Six strictly correlated electrons in an exponential dot

In the continuous plane, six electrons have a density ρ ∝ exp(−2r). Pairs at distance d repel with w = 1/√(d² + 1). V is the least mean repulsion of any plan, a joint distribution of the 6 positions with density ρ.

Bounds on V are rounded outwards (lower ones down, upper ones up), and percentages come from the printed numbers.

A first bound uses only ∫r²ρ = 6·1.5 = 9. As Σ_{i<j} d² = 6Σ|r_i|² − |Σr_i|², the mean d² of the 15 pairs is at most (2/5)·9 = 3.6, and since w is falling and convex in d², V is at least 15 times w at that d²: V ≥ 6.99.

Upper bounds. The mean number N(r) within r is 1, 2, … at r = 0.366, 0.594, 0.839, 1.14, 1.62. Cut ρ into 2400 thin annuli of equal weight, deal them into 400 equally likely configurations, optimize each one's angles and rotate it at random. Placing electrons at N(r) = t, 1 + t, 2 + t, … for 0 < t < 1 gives V ≤ 8.43367, the zigzag t, 2 − t, 2 + t, 4 − t, 4 + t, … gives 8.40988, and annealing the deal gives 8.40685 (6 s).

Lower bounds. Suppose w ≥ g = u(r) + u(r′) + Σ_{l≤L} K_l(r, r′) cos lθ at all radii and mutual angles θ, where each kernel K_l is positive semidefinite. Summed over all pairs and self-pairs, its term is a sum of squared multipole moments, which average at least those of ρ (zero for l > 0). So V ≥ 5∫ρu + ½∬ρρK₀ − ½Σ∫ρK_l(r, r). A semidefinite program finds g in 18 radial splines, and interval arithmetic checks it everywhere, lowering it slightly where needed. Gaps to the best plan are relative to its repulsion:
L | unknowns | V ≥ | gap | time | g at r = r′ = 0.84
0 | 171 | 7.33894 | 13% | 5 s | 0.511
1 | 342 | 8.29118 | 1.4% | 8 s | 0.640 + 0.153 cos θ
2 | 513 | 8.40185 | 0.059% | 9 s | 0.674 + 0.192 cos θ + 0.030 cos 2θ
3 | 684 | 8.40569 | 0.014% | 10 s | 0.683 + 0.206 cos θ + 0.039 cos 2θ + 0.005 cos 3θ
4 | 855 | no gain | 0.014% | 12 s | 0.683 + 0.206 cos θ + 0.039 cos 2θ + 0.005 cos 3θ
Terms of g under 0.0005 in size are left out.

So 8.40569 ≤ V ≤ 8.40685. What follows is uncertified.

The bound's derivative approximates the Kantorovich potential v = δV/δρ; a trap −v would balance the repulsion. The last three columns are averages over the best plan, for an electron at r and for the count within r:
r | N(r) | ρ | v − v(2.6) | outward force | distance to nearest neighbour | count's variance
0.14 | 0.20 | 2.9 | 2.03 | 0.24 | 0.70 | 0.16
0.27 | 0.62 | 2.2 | 1.98 | 0.45 | 0.69 | 0.24
0.4 | 1.15 | 1.7 | 1.91 | 0.65 | 0.70 | 0.21
0.52 | 1.67 | 1.4 | 1.82 | 0.82 | 0.72 | 0.34
0.64 | 2.20 | 1.1 | 1.71 | 0.95 | 0.74 | 0.35
0.77 | 2.73 | 0.82 | 1.58 | 1.1 | 0.83 | 0.20
0.91 | 3.26 | 0.62 | 1.43 | 1.1 | 0.91 | 0.22
1.1 | 3.87 | 0.42 | 1.22 | 1.1 | 1.0 | 0.50
1.3 | 4.40 | 0.28 | 1.01 | 1.0 | 1.1 | 0.40
1.5 | 4.81 | 0.19 | 0.814 | 0.96 | 1.3 | 0.18
1.9 | 5.36 | 0.085 | 0.465 | 0.80 | 1.6 | 0.23
2.6 | 5.79 | 0.021 | 0 | 0.55 | 2.2 | 0.16

How closely the rounded series for g follow w at r = r′ = 0.84 (rounded and not yet lowered, they can slightly exceed it):
θ | w | L = 1 | L = 2 | L = 4
15° | 0.977 | 0.788 | 0.885 | 0.919
30° | 0.917 | 0.773 | 0.855 | 0.881
45° | 0.841 | 0.748 | 0.810 | 0.825
60° | 0.766 | 0.717 | 0.755 | 0.762
75° | 0.699 | 0.680 | 0.698 | 0.699
90° | 0.644 | 0.640 | 0.644 | 0.644
105° | 0.600 | 0.600 | 0.598 | 0.599
120° | 0.566 | 0.564 | 0.563 | 0.566
150° | 0.525 | 0.507 | 0.523 | 0.524
180° | 0.511 | 0.487 | 0.512 | 0.511

Each program's dual is a relaxed pair distribution. In any plan 6 + 2⟨Σ_{i<j} cos lθ⟩ is a mean square, but these distributions need to keep it nonnegative only for l ≤ L:
l | L = 1 | L = 2 | L = 4 | plan
1 | 0.6 | 0.2 | 0.1 | 0.007
2 | −17 | 1.9 | 2.4 | 2.5
3 | 21 | −8 | 0.2 | 0.03
4 | 20 | 25 | 19 | 16
5 | −8 | 0.8 | 1.5 | 0.3
6 | 3 | 8 | 12 | 10

Some of the plan's configurations, as radii and angles from the outermost, with their repulsion before rounding:
3.0 at 0°, 1.0 at 139°, 0.99 at 230°, 0.69 at 53°, 0.66 at 314°, 0.098 at 177°: repulsion 8.18
2.3 at 0°, 1.2 at 140°, 1.1 at 235°, 0.64 at 59°, 0.57 at 314°, 0.18 at 179°: repulsion 8.41
2.0 at 0°, 1.3 at 145°, 1.1 at 244°, 0.65 at 66°, 0.48 at 320°, 0.24 at 181°: repulsion 8.49
1.8 at 0°, 1.3 at 134°, 1.3 at 237°, 0.57 at 61°, 0.50 at 309°, 0.29 at 181°: repulsion 8.52
1.7 at 0°, 1.7 at 178°, 0.85 at 269°, 0.83 at 89°, 0.34 at 358°, 0.33 at 180°: repulsion 8.51